Covering a molecule with small reduced density matrices: 6 electrons in 6 orbitals of disilene with its Si1–Si2 bond stretched to 5.05 Å

Disilene (H₄Si₂, SMILES [SiH2]=[SiH2], with its heavy atoms numbered from the left), with its Si1–Si2 bond stretched from 2.20 to 5.05 Å. Bond lengths in Å: Si2–H5, Si2–H6 1.47. We keep 6 electrons in 6 atom-centred combinations of RHF/def2-SVP orbitals, and freeze the other 26. They are 1 = sp(Si2→H5), 2 = s(H5), 3 = sp(Si2→H6), 4 = s(H6), 5 = sp(Si2), 6 = p(Si2).

H = Σ h_pq E_pq + ½ Σ (pq|rs)(E_pq E_rs − δ_qr E_ps), where E_pq = a_p†a_q + b_p†b_q, and a and b annihilate up and down electrons. Our bounds are for this finite model, defined by these rounded integrals, with h_pq = h_qp, (pq|rs) = (qp|rs) = (rs|pq) and all others zero. Repulsion integrals under 4 were replaced by their mean field. All energies are in millihartree.
h11 = −1965, h22 = −1925, h33 = −1965, h44 = −1925, h55 = −1953, h66 = −1842, h12 = −309, h13 = −113, h14 = −34, h15 = −135, h16 = 1, h23 = −34, h24 = 5, h25 = −47, h26 = −1, h34 = −309, h35 = −135, h36 = 1, h45 = −47, h46 = −1
(11|11) = 451, (11|22) = 387, (11|33) = 384, (11|44) = 289, (11|55) = 353, (11|66) = 361, (22|22) = 782, (22|33) = 289, (22|44) = 221, (22|55) = 254, (22|66) = 280, (33|33) = 451, (33|44) = 387, (33|55) = 353, (33|66) = 361, (44|44) = 782, (44|55) = 254, (44|66) = 280, (55|55) = 442, (55|66) = 356, (66|66) = 375
(12|12) = 15, (13|13) = 46, (14|14) = 4, (15|15) = 41, (16|16) = 37, (23|23) = 4, (25|25) = 6, (34|34) = 15, (35|35) = 41, (36|36) = 37, (45|45) = 6, (56|56) = 63
(11|12) = 22, (11|13) = 26, (11|15) = 42, (11|35) = 4, (11|45) = 4, (22|12) = 24, (22|13) = 27, (22|15) = 45, (22|23) = −13, (22|25) = −34, (22|34) = −6, (22|35) = −12, (22|45) = 4, (33|13) = 26, (33|15) = 4, (33|25) = 4, (33|34) = 22, (33|35) = 42, (44|12) = −6, (44|13) = 27, (44|14) = −13, (44|15) = −12, (44|25) = 4, (44|34) = 24, (44|35) = 45, (44|45) = −34, (55|12) = −10, (55|13) = −26, (55|14) = 6, (55|23) = 6, (55|25) = 12, (55|34) = −10, (55|45) = 12, (66|13) = 11, (66|15) = 20, (66|35) = 20
(12|13) = 7, (12|15) = 11, (12|35) = −7, (13|15) = 4, (13|25) = −6, (13|34) = 7, (13|35) = 4, (13|45) = −6, (14|35) = −6, (15|23) = −6, (15|25) = −10, (15|34) = −7, (15|35) = −24, (15|45) = 6, (16|36) = 13, (16|56) = 24, (25|35) = 6, (34|35) = 11, (35|45) = −10, (36|56) = 24

We want to raise a lower bound on the energy E of the lowest singlet by treating small clusters of orbitals exactly. Which clusters should they be, and how much does it matter that they agree where they overlap? The variational 2-RDM (two-electron reduced density matrix) lower bound, or bootstrap, is a semidefinite program. Its unknowns are the one- and two-body moments (expectation values), and it minimizes ⟨H⟩ under conditions that the true state meets. The moments that it finds, the minimizer, need not be those of any state. They can be taken real, and averaged over spin rotations. We start with the sum rules ⟨N⟩ = 6, ⟨E_pq N⟩ = 6⟨E_pq⟩ and ⟨S²⟩ = 0, and with ⟨O†O⟩ ≥ 0 for every O that removes two electrons (the P condition), adds two (Q) or moves one (G). At each step we try several further conditions, and keep the cheapest that gains at least nine tenths as much as the best.

For orbital 1, say, α1 = a1†a1, β1 = b1†b1, α1′ = 1 − α1, n1 = E11, m1 = 2 − n1, q1 = n1 − 1, S1 is its spin, and z1, s1 and d1 project on zero, single and double occupation. A configuration lists the number of electrons in each orbital. The upper bound comes from a trial state, here the lowest singlet eigenvector, at −7983.962. Its main configurations, with their weights rounded down, are 111120 32.5%, 021120 15.2%, 110220 15.2%, 112020 8.0%, 201120 8.0%, 020220 7.0%. Numbers are computed in floating point unless they are called proved. Proved bounds are rounded outwards. Unproved energies and gains can be off by 1 in their last digit, as we round them so that they add up. Working uses the printed numbers, an expectation value given without working uses the unrounded moments, and a 0 may be a small number rounded.

Step 1. P, Q and G give −7990.654, which leaves a gap of 6.692. We show a few of the moments, rounded, in units of 10⁻⁴. We mostly pick ones that differ a lot from the trial state's, or that a test below depends on.
moment | meaning | trial state | minimizer
n6 | electrons in p(Si2) | 575 | 819
m5n6 | holes in sp(Si2) times electrons in p(Si2) | 1124 | 1549
S1·S2 | spin correlation of sp(Si2→H5) and s(H5) | −4327 | −4427
S1·S3 | spin correlation of sp(Si2→H5) and sp(Si2→H6) | 53 | 160
S3·S4 | spin correlation of sp(Si2→H6) and s(H6) | −4327 | −4427
E31 | an electron from sp(Si2→H5) to sp(Si2→H6) | 734 | 764
E15E35 | electrons from sp(Si2) to sp(Si2→H5) and from sp(Si2) to sp(Si2→H6) | 286 | 617
Against the trial state, the minimizer changes the terms of H that move no electrons by −4.95. Among the others, it saves most on moving two electrons from sp(Si2) to sp(Si2→H5) and sp(Si2→H6) (−1.59), then an electron from sp(Si2→H5) to sp(Si2→H6) (−1.21), then a pair from sp(Si2) to p(Si2) (−0.91).

Erdahl's T1 condition is ⟨O†O + OO†⟩ ≥ 0 for any sum O of products of three annihilators. The three-body terms cancel. T2 is like T1, but for products of a creator followed by two annihilators. The negative eigenvalues of the whole T1 matrix, over spin orbitals, add up to −2204 in those units, with most weight on products of the orbitals 556 (7%), 566 (6%), 124 (6%) and 234 (6%). Those of T2 add up to −10857, led by 5†12 (3%), 5†34 (3%), 6†12 (2%) and 6†34 (2%).

To find the numbered tests, we scan thousands of simple inequalities at the minimizer, and pick a few that it breaks, favouring short ones with a large estimated gain.

(1) This tests the amplitude for moving two electrons from sp(Si2→H5) and s(H5) to sp(Si2→H6) and s(H6) with the T2 operators u = b3†a3a4 and v = b3†a1a2, writing (u,v) for ⟨u†v + vu†⟩.
(u,u) = ⟨α3β3′α4 + α3′β3α4′⟩ = ⟨½ s3 + ⅔ S3·S4⟩ = ½(5912) + ⅔(−4427) ≈ 4.7
(v,v) = ⟨α1α2β3′ + α1′α2′β3⟩ = ⟨¼ + ¼ q1q2 − ¼ q1q3 − ¼ q2q3 + ⅓ S1·S2 + ⅓ S1·S3 + ⅓ S2·S3⟩ = 2500 + ¼(−3998) − ¼(116) − ¼(−151) + ⅓(−4427) + ⅓(160) + ⅓(−166) ≈ 32
(u,v) = ⟨a3†a4†a2a1⟩ = ⟨⅙ E31E42 − ⅙ E41E32⟩ = ⅙(8) − ⅙(137) = −21.5
For O = 2u + v, (O,O) = 4(4.7) + 32 + 4(−21.5) ≈ −35, which is impossible. The trial state gives 31.

(2) This tests the amplitude for moving two electrons from sp(Si2) to sp(Si2→H5) and sp(Si2→H6) with the T1 operators u = a5b5a6, v = a1b3a6 and w = b1a3a6.
(u,u) = ⟨α5β5α6 + α5′β5′α6′⟩ = ⟨½ n6 + z5 − ½ m5n6⟩ = ½(819) + 396 − ½(1549) = 31
(v,v) = ⟨α1β3α6 + α1′β3′α6′⟩ = ⟨¼ − ¼ q1 − ¼ q3 + ¼ q1q3 + ¼ q1n6 + ¼ q3n6 − ⅓ S1·S3 + ⅓ S1·S6 − ⅓ S3·S6⟩ = 2500 − ¼(−1260) − ¼(−1260) + ¼(116) + ¼(−49) + ¼(−49) − ⅓(160) + ⅓(3) − ⅓(3) ≈ 3081
(w,w) = ⟨β1α3α6 + β1′α3′α6′⟩ = ⟨¼ − ¼ q1 − ¼ q3 + ¼ q1q3 + ¼ q1n6 + ¼ q3n6 − ⅓ S1·S3 − ⅓ S1·S6 + ⅓ S3·S6⟩ = 2500 − ¼(−1260) − ¼(−1260) + ¼(116) + ¼(−49) + ¼(−49) − ⅓(160) − ⅓(3) + ⅓(3) ≈ 3081
(u,v) = ⟨a1†b3†b5a5⟩ = ⟨½ E15E35⟩ = ½(617) = 308.5
(u,w) = ⟨−a3†b1†b5a5⟩ = ⟨−½ E15E35⟩ = −½(617) = −308.5
(v,w) = ⟨−a1†b3†b1a3⟩ = ⟨⅔ S1·S3⟩ = ⅔(160) ≈ 107
For O = 10u − v + w, (O,O) = 100(31) + 3081 + 3081 − 20(308.5) + 20(−308.5) − 2(107) = −3292, which is impossible. The trial state gives 3788.

We can ask that a few orbitals have a positive reduced density matrix, with only the electron numbers and spins that the other orbitals can complete. Its higher moments are new unknowns, shared with any other condition on those orbitals.
A condition's cost is its number of Lagrange multipliers: one for an equation or inequality, and r(r + 1)/2 for each spin block with r rows, which makes 2034 for P, Q and G. Its least eigenvalue is that of its matrix at the current minimizer, in the moments' units, with a row for each distinct product of operators. Its gain is the rise in the bound when we add it and solve again. A density matrix has a row for each allowed state. Higher moments are chosen to make the least eigenvalue as large as possible, even where kept conditions share them.
We rank the small sets of orbitals by an estimate of their gain, and try the leading ones and a few others. Once we have kept two sets of four orbitals, we rank only sets of three, and try a set of four only if a test points to it or it was a runner-up in the last step.
condition | cost | least eigenvalue | gain
density matrix of {1,2,3} | 105 | −2.1 | 0.716
density matrix of {1,3,4} | 105 | −2.1 | 0.716
density matrix of {2,3,4} | 105 | −1.6 | 0.667
density matrix of {2,4,6} | 105 | 0.25 | 0.000
density matrix of {1,2,3,4} | 860 | −2.7 | 2.937
density matrix of {1,2,3,5} | 860 | −2.1 | 3.622
density matrix of {1,3,4,5} | 860 | −2.1 | 3.622
density matrix of {1,3,5,6} | 860 | −2.2 | 1.805
We keep the density matrix of {1,2,3,5}, and the gap falls to 3.070.

T2′ extends T2 by letting each of its two squares add its own single annihilators, on any of the same orbitals, to O. Braces limit O to some orbitals. Doublet or quartet limits O to that spin. An independent density matrix keeps its higher moments to itself, which matters only if it has two or more orbitals in common with another. Three-positivity is ⟨O†O⟩ ≥ 0 for every O with terms of degree one and three, with the three-body moments as new unknowns.
How much of that density matrix was needed? Each of these follows from it, and is tried in its place.
condition | cost | least eigenvalue | gain | part of its gain
T1 on {1,2,3,5} | 220 | −41 | 0.622 | 17%
quartet T2 on {1,2,3,5} | 300 | −54 | 1.577 | 44%
density matrices of {1,2,3}, {1,2,5}, {1,3,5} and {2,3,5} | 420 | −2.1 | 1.058 | 29%
independent density matrices of {1,2,3}, {1,2,5}, {1,3,5} and {2,3,5} | 420 | – | 1.037 | 29%
T2′ on {1,2,3,5} | 2928 | −87 | 3.147 | 87%
T1 on {1,2,3,5} plus T2′ on {1,2,3,5} | 3148 | – | 3.147 | 87%
three-positivity on {1,2,3,5} | 5732 | −93 | 3.567 | 98%

Step 2.
moment | meaning | trial state | minimizer
S2·S3 | spin correlation of s(H5) and sp(Si2→H6) | −73 | −123
S2·S4 | spin correlation of s(H5) and s(H6) | 35 | 86
S3·S4 | spin correlation of sp(Si2→H6) and s(H6) | −4327 | −4382
S3·S6 | spin correlation of sp(Si2→H6) and p(Si2) | 0 | 18
E15E35 | electrons from sp(Si2) to sp(Si2→H5) and from sp(Si2) to sp(Si2→H6) | 286 | 412

(3) This tests the amplitude for moving an electron from sp(Si2→H5) to s(H6) with the T2 operators u = b3†a3a4, v = b6†a4a6 and w = b3†a1a3.
(u,u) = ⟨α3β3′α4 + α3′β3α4′⟩ = ⟨½ s3 + ⅔ S3·S4⟩ = ½(5863) + ⅔(−4382) ≈ 10.2
(v,v) = ⟨α4α6β6′ + α4′α6′β6⟩ = ⟨½ n6 − d6 + ⅔ S4·S6⟩ = ½(701) − 321 + ⅔(−24) = 13.5
(w,w) = ⟨α1α3β3′ + α1′α3′β3⟩ = ⟨½ s3 + ⅔ S1·S3⟩ = ½(5863) + ⅔(91) ≈ 2992
(u,v) = ⟨a3†b6†b3a6⟩ = ⟨−⅔ S3·S6⟩ = −⅔(18) = −12
(u,w) = ⟨−a4†a1α3 + a4†a1β3⟩ = ⟨⅙ E41 + ⅙ E41q3 + ⅓ E31E43⟩ = ⅙(123) + ⅙(−414) + ⅓(631) ≈ 162
(v,w) = 0
For O = 17u + 10v − w, (O,O) = 289(10.2) + 100(13.5) + 2992 + 340(−12) − 34(162) − 20(0) ≈ −2298, which is impossible. The trial state gives 1513.

(4) This tests the amplitude for moving an electron from s(H5) to sp(Si2→H6) with the T1 operators u = a1a3a4, v = a1a2a4 and w = a2a3a4.
(u,u) = ⟨α1α3α4 + α1′α3′α4′⟩ = ⟨¼ + ¼ q1q3 + ¼ q1q4 + ¼ q3q4 + ⅓ S1·S3 + ⅓ S1·S4 + ⅓ S3·S4⟩ = 9
(v,v) = ⟨α1α2α4 + α1′α2′α4′⟩ = ⟨¼ + ¼ q1q2 + ¼ q1q4 + ¼ q2q4 + ⅓ S1·S2 + ⅓ S1·S4 + ⅓ S2·S4⟩ = 27
(w,w) = ⟨α2α3α4 + α2′α3′α4′⟩ = ⟨¼ + ¼ q2q3 + ¼ q2q4 + ¼ q3q4 + ⅓ S2·S3 + ⅓ S2·S4 + ⅓ S3·S4⟩ = 8
(u,v) = ⟨−a3†a2 + a3†a2α1 + a3†a2α4⟩ = ⟨−⅙ E32 + ⅙ E32q1 + ⅙ E32q4 − ⅙ E12E31 − ⅙ E42E34⟩ = 21
(u,w) = ⟨−a2†a1 + a2†a1α3 + a2†a1α4⟩ = ⟨−⅙ E21 + ⅙ E21q3 + ⅙ E21q4 − ⅙ E31E23 − ⅙ E41E24⟩ = 3
(v,w) = ⟨a3†a1 − a3†a1α2 − a3†a1α4⟩ = ⟨⅙ E31 − ⅙ E31q2 − ⅙ E31q4 + ⅙ E21E32 + ⅙ E41E34⟩ = 14
For O = 4u − 3v + 2w, (O,O) = 16(9) + 9(27) + 4(8) − 24(21) + 16(3) − 12(14) = −205, which is impossible. The trial state gives 180.

condition | cost | least eigenvalue | gain if independent | gain
density matrix of {1,3,4} | 105 | −0.97 | 0.234 | 0.256
density matrix of {2,3,4} | 105 | −1.2 | 0.371 | 0.376
density matrix of {3,4,5} | 105 | −2.3 | 0.382 | 0.399
density matrix of {1,2,3,4} | 860 | −1.7 | 1.139 | 1.246
density matrix of {1,3,4,5} | 860 | −1.2 | 1.971 | 2.052
density matrix of {1,3,4,6} | 860 | −1.6 | 1.247 | 1.271
density matrix of {2,3,4,5} | 860 | −1.4 | 1.960 | 2.094
We keep the density matrix of {2,3,4,5}, and the gap falls to 0.976.

Step 3.
moment | meaning | trial state | minimizer
d6 | p(Si2) doubly occupied | 288 | 314
m5 | holes in sp(Si2) | 640 | 695
n6 | electrons in p(Si2) | 575 | 637
E65² | a pair from sp(Si2) to p(Si2) | −3287 | −3381
E61E36 | electrons from sp(Si2→H5) to p(Si2) and from p(Si2) to sp(Si2→H6) | −8 | −39

The negative eigenvalues of T1 add up to −588, led by 156 (9%), 234 (8%), 134 (7%) and 256 (7%). Those of T2 add up to −2107, led by 1†56 (3%), 1†34 (3%), 6†16 (2%) and 5†34 (2%).

(5) This tests the amplitude for moving an electron from sp(Si2→H5) to sp(Si2→H6) with the T2 operators u = b6†b3a6, v = α6a1 and w = β6a1.
(u,u) = ⟨β3α6β6′ + β3′α6′β6⟩ = ⟨½ n6 − d6 − ⅔ S3·S6⟩ = ½(637) − 314 − ⅔(1) ≈ 3.8
(v,v) = ⟨α1α6 + α1′α6⟩ = ⟨½ n6⟩ = ½(637) = 318.5
(w,w) = ⟨α1β6 + α1′β6⟩ = ⟨½ n6⟩ = ½(637) = 318.5
(u,v) = ⟨−a6†b3†b6a1⟩ = ⟨−⅙ E31n6 − ⅓ E61E36⟩ = −⅙(18) − ⅓(−39) = 10
(u,w) = ⟨a6†b3†b6a1⟩ = ⟨⅙ E31n6 + ⅓ E61E36⟩ = ⅙(18) + ⅓(−39) = −10
(v,w) = ⟨α6β6⟩ = ⟨d6⟩ = 314
For O = 2u − v + w, (O,O) = 4(3.8) + 318.5 + 318.5 − 4(10) + 4(−10) − 2(314) ≈ −56, which is impossible. The trial state gives 0.

condition | cost | least eigenvalue | gain if independent | gain
density matrix of {1,3,6} | 105 | −1.5 | 0.082 | 0.083
density matrix of {1,4,6} | 105 | −0.16 | – | 0.002
density matrix of {2,3,6} | 105 | −0.07 | 0.001 | 0.001
density matrix of {2,4,6} | 105 | −0.66 | 0.023 | 0.023
density matrix of {1,3,4,5} | 860 | −0.32 | 0.259 | 0.344
density matrix of {1,3,4,6} | 860 | −0.52 | 0.226 | 0.256
We keep the density matrix of {1,3,4,5}, and the gap falls to 0.632.

Step 4.
moment | meaning | trial state | minimizer
d6 | p(Si2) doubly occupied | 288 | 301
m5 | holes in sp(Si2) | 640 | 672
n6 | electrons in p(Si2) | 575 | 616
E65² | a pair from sp(Si2) to p(Si2) | −3287 | −3333
E61E36 | electrons from sp(Si2→H5) to p(Si2) and from p(Si2) to sp(Si2→H6) | −8 | −41
Against the trial state, the minimizer changes the terms of H that move no electrons by −0.27. Among the others, it saves most on moving a pair from sp(Si2) to p(Si2) (−0.29), then an electron from sp(Si2→H5) to s(H6) (−0.27), then an electron from sp(Si2→H5) to sp(Si2→H6) (−0.19).

(6) This tests the amplitude for moving an electron from sp(Si2→H5) to sp(Si2→H6) with the T2 operators u = b6†b1a6, v = α6a3 and w = β6a3.
(u,u) = ⟨β1α6β6′ + β1′α6′β6⟩ = ⟨½ n6 − d6 − ⅔ S1·S6⟩ = ½(616) − 301 − ⅔(0) = 7
(v,v) = ⟨α3α6 + α3′α6⟩ = ⟨½ n6⟩ = ½(616) = 308
(w,w) = ⟨α3β6 + α3′β6⟩ = ⟨½ n6⟩ = ½(616) = 308
(u,v) = ⟨−a3†b6†b1a6⟩ = ⟨−⅙ E31n6 − ⅓ E61E36⟩ = −⅙(16) − ⅓(−41) = 11
(u,w) = ⟨a3†b6†b1a6⟩ = ⟨⅙ E31n6 + ⅓ E61E36⟩ = ⅙(16) + ⅓(−41) = −11
(v,w) = ⟨α6β6⟩ = ⟨d6⟩ = 301
For O = 3u − 2v + 2w, (O,O) = 9(7) + 4(308) + 4(308) − 12(11) + 12(−11) − 8(301) = −145, which is impossible. The trial state gives 0.1.

condition | cost | least eigenvalue | gain if independent | gain
density matrix of {1,2,4} | 105 | −0.36 | 0.030 | 0.130
density matrix of {1,3,6} | 105 | −1.6 | 0.169 | 0.169
density matrix of {1,4,6} | 105 | 0.16 | 0.000 | 0.000
density matrix of {2,4,6} | 105 | −0.39 | 0.013 | 0.013
density matrix of {1,3,4,6} | 860 | −0.54 | 0.212 | 0.236
The last addition has raised the gain of the density matrix of {1,3,6} from 0.083 to 0.169. We keep the density matrix of {1,3,4,6}, and the gap falls to 0.396.

Step 5.
moment | meaning | trial state | minimizer
m5 | holes in sp(Si2) | 640 | 674
n6 | electrons in p(Si2) | 575 | 616
E65² | a pair from sp(Si2) to p(Si2) | −3287 | −3327
E21q4 | an electron from sp(Si2→H5) to s(H5), times excess electrons in s(H6) | 1249 | 1305
E41E24 | electrons from sp(Si2→H5) to s(H6) and from s(H6) to s(H5) | −5451 | −5473

The negative eigenvalues of T1 add up to −416, led by 156 (10%), 256 (10%), 234 (8%) and 134 (8%). Those of T2 add up to −1440, led by 2†34 (3%), 1†56 (3%), 2†56 (3%) and 1†34 (2%).

(7) This tests the amplitude for moving an electron from sp(Si2→H5) to s(H5) with the T1 operators u = a1a3a4 and v = a2a3a4.
(u,u) = ⟨α1α3α4 + α1′α3′α4′⟩ = ⟨¼ + ¼ q1q3 + ¼ q1q4 + ¼ q3q4 + ⅓ S1·S3 + ⅓ S1·S4 + ⅓ S3·S4⟩ = 12
(v,v) = ⟨α2α3α4 + α2′α3′α4′⟩ = ⟨¼ + ¼ q2q3 + ¼ q2q4 + ¼ q3q4 + ⅓ S2·S3 + ⅓ S2·S4 + ⅓ S3·S4⟩ = 14
(u,v) = ⟨−a2†a1 + a2†a1α3 + a2†a1α4⟩ = ⟨−⅙ E21 + ⅙ E21q3 + ⅙ E21q4 − ⅙ E31E23 − ⅙ E41E24⟩ = 21
For O = u − v, (O,O) = 12 + 14 − 2(21) = −16, which is impossible. The trial state gives 7.2.

condition | cost | least eigenvalue | gain if independent | gain
density matrix of {1,2,4} | 105 | −0.16 | 0.004 | 0.049
density matrix of {1,2,6} | 105 | 0.02 | 0.000 | 0.000
density matrix of {1,5,6} | 105 | −0.02 | 0.000 | 0.000
density matrix of {3,5,6} | 105 | 0.12 | 0.000 | 0.000
density matrix of {1,2,3,4} | 860 | −1.3 | 0.119 | 0.162
We keep the density matrix of {1,2,3,4}, and the gap falls to 0.234.

These five additions cost 4300. Leaving out each addition in turn would lose 1.296, 0.092, 0.229, 0.021 and 0.162. For comparison, P, Q and G would leave 4.032 with the density matrices of all triples at a cost of 2100, or 1.574 with all of T1 at a cost of 2695, or 0.037 with all of T2′ at a cost of 30201.

For the conditions that we kept, the Lagrange multipliers write H as a constant plus terms with nonnegative expectation values (a sum-of-squares certificate, too long to print). Rounding them and the trial state, checking in exact arithmetic and rounding the result outwards proves −7984.198 ≤ E ≤ −7983.962.
Evaluating the certificate in the trial state shows where the remaining gap is, rounded so as to add up: 0.021 in P, 0.070 in Q, 0.092 in G, 0.016 in the density matrix of {1,2,3,5}, 0.011 in the density matrix of {2,3,4,5}, 0.012 in the density matrix of {1,3,4,5}, 0.008 in the density matrix of {1,3,4,6} and 0.004 in the density matrix of {1,2,3,4}.